Moment hierarchy for the spin-1/2 Heisenberg model on the bond-decorated hexagonal close-packed lattice, J = (1, 1)

Spins 1/2 sit on the infinite hexagonal close-packed lattice with an extra site on every bond. Its 3D cell has 14 sites (A1, A2, B1 to B6, C1 to C6), and B3(0,1,0) is B3 shifted by (0,1,0) cells. Each cell's 24 bonds form two symmetry classes:
class 1, J₁ = 1: A1–B3, A1–B3(0,1,0), A1–B4, A1–B4(1,1,0), A1–B6, A1–B6(−1,0,0), A2–B1, A2–B1(−1,0,0), A2–B2, A2–B2(1,1,0), A2–B5, A2–B5(0,−1,0) (making sheets)
class 2, J₂ = 1: A1–C1, A1–C2, A1–C3, A1–C4, A1–C5, A1–C6(−1,0,0), A2–C1(0,−1,1), A2–C2, A2–C3(1,0,1), A2–C4(0,−1,0), A2–C5(0,0,1), A2–C6 (making a connected net)
H = Σ J Sᵢ·Sⱼ counts each bond once, with ħ = 1. Bound the ground-state energy per site, e.

Bounds and proved ranges are rounded outwards (lower ends down, upper ends up). Gaps and percentages come from the printed numbers.

Let c₁, c₂ be the means of ⟨S·S⟩ over each class. Then e = (6/7)c₁ + (6/7)c₂. Squares give a first bound. Their four-spin terms cancel by S×S = iS, and an unbonded pair is given its extreme S·S.
Let S be A1's spin, and L₁ the sum over B3, B3(0,1,0), B4, B4(1,1,0), B6, B6(−1,0,0) and L₂ the sum over C1, C2, C3, C4, C5, C6(−1,0,0). For U = −7S − 0.5 L₁ − 0.5 L₂ + iS×(L₁ + L₂) and V = 3.5 + S·(L₁ + L₂),
  0 ≤ U†·U + V² = 49 + 26S·L₁ + 26S·L₂ + L₁² + 2L₁·L₂ + L₂².
On average S·L₁ = 6c₁, S·L₂ = 6c₂, L₁² ≤ 12, L₁·L₂ ≤ 9 and L₂² ≤ 12, so 156c₁ + 156c₂ ≥ −91.
Multiplying by 0.005495 gives e ≥ −0.50005 + R, with the remainder R = −0.00008 c₁ − 0.00008 c₂ (rounded away from zero). Since c₁ ≤ 1/4 and c₂ ≤ 1/4, R ≥ −0.00004. So e ≥ −0.5001.

Any state bounds e from above. These repeat a unit along the given cell vectors, perhaps with commuting or disjoint gates on top, so that interval arithmetic can evaluate them on the infinite lattice.
optimized unit | repeated by | e ≤
14 unentangled spins | (1,0,0) (0,1,0) (0,0,1) | −0.4285
14 spins with 24 commuting gates exp(−iθSᶻSᶻ), one a bond, in local axes | (1,0,0) (0,1,0) (0,0,1) | −0.4941
one 14-site cluster | (1,0,0) (0,1,0) (0,0,1) | −0.4658
one 14-site cluster joined by two 4-site gates | (1,0,0) (0,1,0) (0,0,1) | −0.4819

The matrix ⟨P†Q⟩ over any list of operators is positive semidefinite in every state. A ground state averaged over symmetries keeps its energy, so entries can be equated under translations and 24 point operations, and many vanish or coincide by spin symmetries and time reversal. Optimizing over the remaining entries, or moments, is a semidefinite program, whose dual certificate is verified in interval arithmetic. Lists are centred on A1, B1 and C1, with 1 included, and reach is the sum of an operator's sites' distances from the centre, in bonds. For example, with A1, B3, C1 as sites 0 to 2, the matrix's real part, summed over components, includes
P \ Q | S₀ | S₁ | S₂ | iS₀×S₁ | iS₀×S₂
S₀ | 3/4 | c₁ | c₂ | −c₁ | −c₂
S₁ | c₁ | 3/4 | ⟨S₁·S₂⟩ | c₁ | 0
S₂ | c₂ | ⟨S₁·S₂⟩ | 3/4 | 0 | c₂
iS₀×S₁ | −c₁ | c₁ | 0 | 3/8 − (1/2)c₁ | (1/2)⟨S₁·S₂⟩
iS₀×S₂ | −c₂ | 0 | c₂ | (1/2)⟨S₁·S₂⟩ | 3/8 − (1/2)c₂

rung | operators added (how many at each centre) | moments | e ≥ | relative gap to −0.4941 | uncertified c₁, c₂ | seconds
1 | Sᵢ to reach 1 (13+3+3) | 14 | −1.2858 | 160% | −0.75, −0.75 | <0.1
2 | Sᵢ to reach 2 (25+25+25) | 87 | −1.2858 | 160% | −0.75, −0.75 | <0.1
3 | Sᵢ·Sⱼ on bonds to reach 3 (24+24+24) | 185 | −0.7789 | 58% | −0.45, −0.45 | <0.1
4 | Sᵢ×Sⱼ on bonds to reach 3 (24+24+24) | 381 | −0.5676 | 15% | −0.33, −0.33 | 0.1
5 | rank-2 SᵢSⱼ on bonds to reach 3 (24+24+24) | 381 | −0.5676 | 15% | −0.33, −0.33 | 0.1
6 | products of spins two steps apart to reach 2 (234+69+69) | 1397 | −0.4969 | 0.57% | −0.29, −0.29 | 2
7 | Sᵢ to reach 3 (133+43+43); three-spin products to reach 3 (312+92+92) | 3575 | −0.4960 | 0.38% | −0.29, −0.29 | 24
Rank 2 is the symmetric traceless part of the tensor product, and pairs two steps apart get all three products. Three-spin products live on connected triples, as Sᵢ(Sⱼ·Sₖ) and Sᵢ·(Sⱼ×Sₖ). The levels of a twelve-arm star require 6c₁ + 6c₂ ≥ −3.5, but rungs 1, 2, 3, 4 and 5 have −9.00, −9.00, −5.40, −3.96 and −3.96. Rung 6 has −3.48.

Starting from rung 6's −0.4969, each group of operators is either dropped or extended by one shell, and the extensions' gains were used to choose rung 7:
operators | e ≥ if dropped | next reach (how many) | moments | e ≥ if extended
Sᵢ | −0.5000 | 3 (133+43+43) | 1575 | −0.4967
Sᵢ·Sⱼ on bonds | −0.4969 | 5 (156+46+46) | 2560 | −0.4969
Sᵢ×Sⱼ on bonds | −0.5000 | not run | – | –
rank-2 SᵢSⱼ on bonds | −0.4969 | not run | – | –
products of spins two steps apart | −0.5676 | not run | – | –
three-spin products | absent | 2 (264+4+4) | 1397 | −0.4968
Dropping products of spins two steps apart costs most, 0.0707 or 2525% of that rung's gap. Adding Sᵢ·Sⱼ on bonds gained 0.5069 at first, but none of that is lost by dropping them now.

Rung 7 raises the −0.5001 worked out above to −0.4960, with a separate certificate that isn't printed. So −0.4960 ≤ e ≤ −0.4941. Quantum Monte Carlo on 2016 sites at temperature 1/40 gives an uncertified −0.4954 ± 0.0001. Minimizing and maximizing a mean under rung 6 and e ≤ −0.4941 bounds it too.
symmetry-averaged mean | rung 7, uncertified | best trial state | proved range
c₁ | −0.289 | −0.288 | −0.305 to −0.272
c₂ | −0.289 | −0.288 | −0.305 to −0.272
S·S on A1–A2 (2 steps) | 0.196 | not run | 0.152 to 0.227
S·S on A1–A1(1,0,0) (2 steps) | 0.196 | not run | 0.152 to 0.228
S·S on A1–B5 (3 steps) | −0.215 | not run | −0.263 to −0.161
S·S on A1–C6 (3 steps) | −0.215 | not run | −0.259 to −0.172
S·S on A1–A2(1,1,0) (4 steps) | 0.193 | not run | not run

At other values of J₂, rung 6 and a state with commuting gates, its repeating unit and angles chosen afresh for each row, give these bounds, beside the rung's uncertified means:
J₂ | e ≥ | e ≤ | relative gap | c₁ | c₂ | S·S on A1–A2
0.25 | −0.3256 | −0.3215 | 1.3% | −0.32 | −0.23 | 0.16
0.5 | −0.3782 | −0.3753 | 0.77% | −0.31 | −0.26 | 0.18
0.75 | −0.4360 | −0.4334 | 0.60% | −0.30 | −0.28 | 0.19
1.25 | −0.5599 | −0.5567 | 0.57% | −0.28 | −0.30 | 0.20
1.5 | −0.6244 | −0.6205 | 0.63% | −0.27 | −0.30 | 0.20
2 | −0.7564 | −0.7507 | 0.76% | −0.26 | −0.31 | 0.20